6 to 28 fermions held together by a Gaussian well in two dimensions

N identical fermions move in the two-dimensional continuum at zero total momentum, with H = Σpᵢ²/2m + Σv(rᵢⱼ) over all pairs and v(r) = −4 exp(−r²). Units are ħ = m = 1. They have two spin states. Bound the bottom E of the spectrum when these hold 3 + 3, 5 + 5, 6 + 6 or 14 + 14 particles.

Bounds are rounded outwards (lower ones down, upper ones up), with each boson energy in the summary rounded up. Gaps come from the printed numbers.

Pairs. At zero total momentum H is the sum over pairs of ap² + v with a = 2/N (Hall–Post), so an even pair is above that operator's lowest even level, and an odd pair above its lowest odd one (0 if there is none). Even pairs outnumber odd ones by at most Σ(column − row) over the Young diagram whose columns are the spin populations.
Stars. H is also half the sum, over each choice of a central particle, of the others moving independently around it in ap² + v with a = 1/(N − 1) (Lévy-Leblond). They must fill its levels by Pauli's rule. Let Fₙ be the sum of the lowest n states; labels such as 1p count the levels within a partial wave. A spin state with n particles then contributes [(N − n)Fₙ + nFₙ₋₁]/2.
Upper bounds come from determinants of oscillator orbitals, the lowest being exp(−r²/2s), filled in the order x, y, xx, xy, …. With Q quanta, their internal kinetic energy is (Q + (N − 1))/2s, and their potential energy is a sum of Talmi integrals Iₖ, the means of v in the densities r²ᵏ exp(−r²/2s). As v is concave in r², any tangent α + λr² lies above it, and that solvable problem bounds E from the same side (envelope theory).

N = 3 + 3. At a = 1/3 the even and odd levels are at least −2.037 and −0.506. The diagram gives −3, so at least 9 of the 15 pairs are odd, and E ≥ 6 × (−2.037) + 9 × (−0.506) ≥ −16.78. At a = 1/5 the lowest states are at or above −2.417 (1s) and −1.074 (1p ×2), so E ≥ 3 F₃ + 3 F₂ = 3 × (−4.565) + 3 × (−3.491) ≥ −24.17. The determinant has Q = 4 and ⟨H⟩ = 4.5/s + 5I₀ + 8I₁ + 2I₂. At s = 0.276, I₀, I₁, … ≈ −2.57732, −1.66064, −1.07000, so ⟨H⟩ ≈ 16.304 − 28.312 and E ≤ −12.00. The tangent at r = 0.872 has α ≈ −3.292 and λ ≈ 1.870, so E ≤ 15α + 9√(12λ) ≤ −6.74.

N = 5 + 5. At a = 1/5 the even and odd levels are at least −2.417 and −1.074. The diagram gives −15, so at least 30 of the 45 pairs are odd, and E ≥ 15 × (−2.417) + 30 × (−1.074) ≥ −68.5. At a = 1/9 the lowest states are at or above −2.781 (1s), −1.687 (1p ×2), −0.857 (2s) and −0.740 (1d ×2), so E ≥ 5 F₅ + 5 F₄ = 5 × (−7.752) + 5 × (−7.012) ≥ −73.9. The determinant has Q = 12 and ⟨H⟩ = 10.5/s + (681/64)I₀ + (399/16)I₁ − (117/32)I₂ + (159/16)I₃ + (201/64)I₄. At s = 0.217, I₀, I₁, … ≈ −2.789, −1.945, −1.356, −0.9459, −0.6597, so ⟨H⟩ ≈ 48.4 − 84.7 and E ≤ −36.3. The tangent at r = 0.874 has α ≈ −3.287 and λ ≈ 1.863, so E ≤ 45α + 21√(20λ) ≤ −19.7.

N = 6 + 6. At a = 1/6 the even and odd levels are at least −2.539 and −1.273. The diagram gives −24, so at least 45 of the 66 pairs are odd, and E ≥ 21 × (−2.539) + 45 × (−1.273) ≥ −110.7. At a = 1/11 the lowest states are at or above −2.887 (1s), −1.875 (1p ×2), −1.075 (2s) and −0.979 (1d ×2), so E ≥ 6 F₆ + 6 F₅ = 6 × (−9.670) + 6 × (−8.691) ≥ −110.2. The determinant has Q = 16 and ⟨H⟩ = 13.5/s + 14I₀ + 38I₁ − 10I₂ + 18I₃ + 6I₄. At s = 0.19, I₀, I₁, … ≈ −2.899, −2.100, −1.522, −1.103, −0.7992, so ⟨H⟩ ≈ 71.1 − 129.8 and E ≤ −58.7. The tangent at r = 0.846 has α ≈ −3.355 and λ ≈ 1.955, so E ≤ 66α + 27√(24λ) ≤ −36.4.

N = 14 + 14. At a = 1/14 the even and odd levels are at least −3.004 and −2.086. The diagram gives −168, so at least 273 of the 378 pairs are odd, and E ≥ 105 × (−3.004) + 273 × (−2.086) ≥ −885. At a = 1/27 the lowest states are at or above −3.268 (1s), −2.575 (1p ×2), −1.963 (2s), −1.925 (1d ×2), −1.398 (2p ×2), −1.320 (1f ×2), −0.924 (3s), −0.885 (2d ×2) and −0.766 (1g ×2), so E ≥ 14 F₁₄ + 14 F₁₃ = 14 × (−23.127) + 14 × (−22.361) ≥ −637. The determinant has Q = 72 and ⟨H⟩ = 49.5/s + ⟨V⟩. At s = 0.124, ⟨H⟩ ≈ 399.2 − 759.6 and E ≤ −360. The tangent at r = 0.833 has α ≈ −3.385 and λ ≈ 1.999, so E ≤ 378α + 99√(56λ) ≤ −232.

Summary. The first bound puts every pair in the even level. The gap is between the best lower bound and the upper one, relative to the size of the lower bound.
N | no Pauli rule | parity | stars | upper bound | gap
3 + 3 | −30.56 | −16.78 | −24.17 | −12.00 | 28% (parity)
5 + 5 | −108.8 | −68.5 | −73.9 | −36.3 | 47% (parity)
6 + 6 | −167.6 | −110.7 | −110.2 | −58.7 | 47% (stars)
14 + 14 | −1136 | −885 | −637 | −360 | 43% (stars)
Subtracting the energy of a Gaussian state of as many bosons proves that antisymmetry costs at least −16.78 + 30.35 = 13.57 for N = 6, −68.5 + 108.5 = 40.0 for N = 10, −110.2 + 167.2 = 57.0 for N = 12 and −637 + 1134 = 497 for N = 28.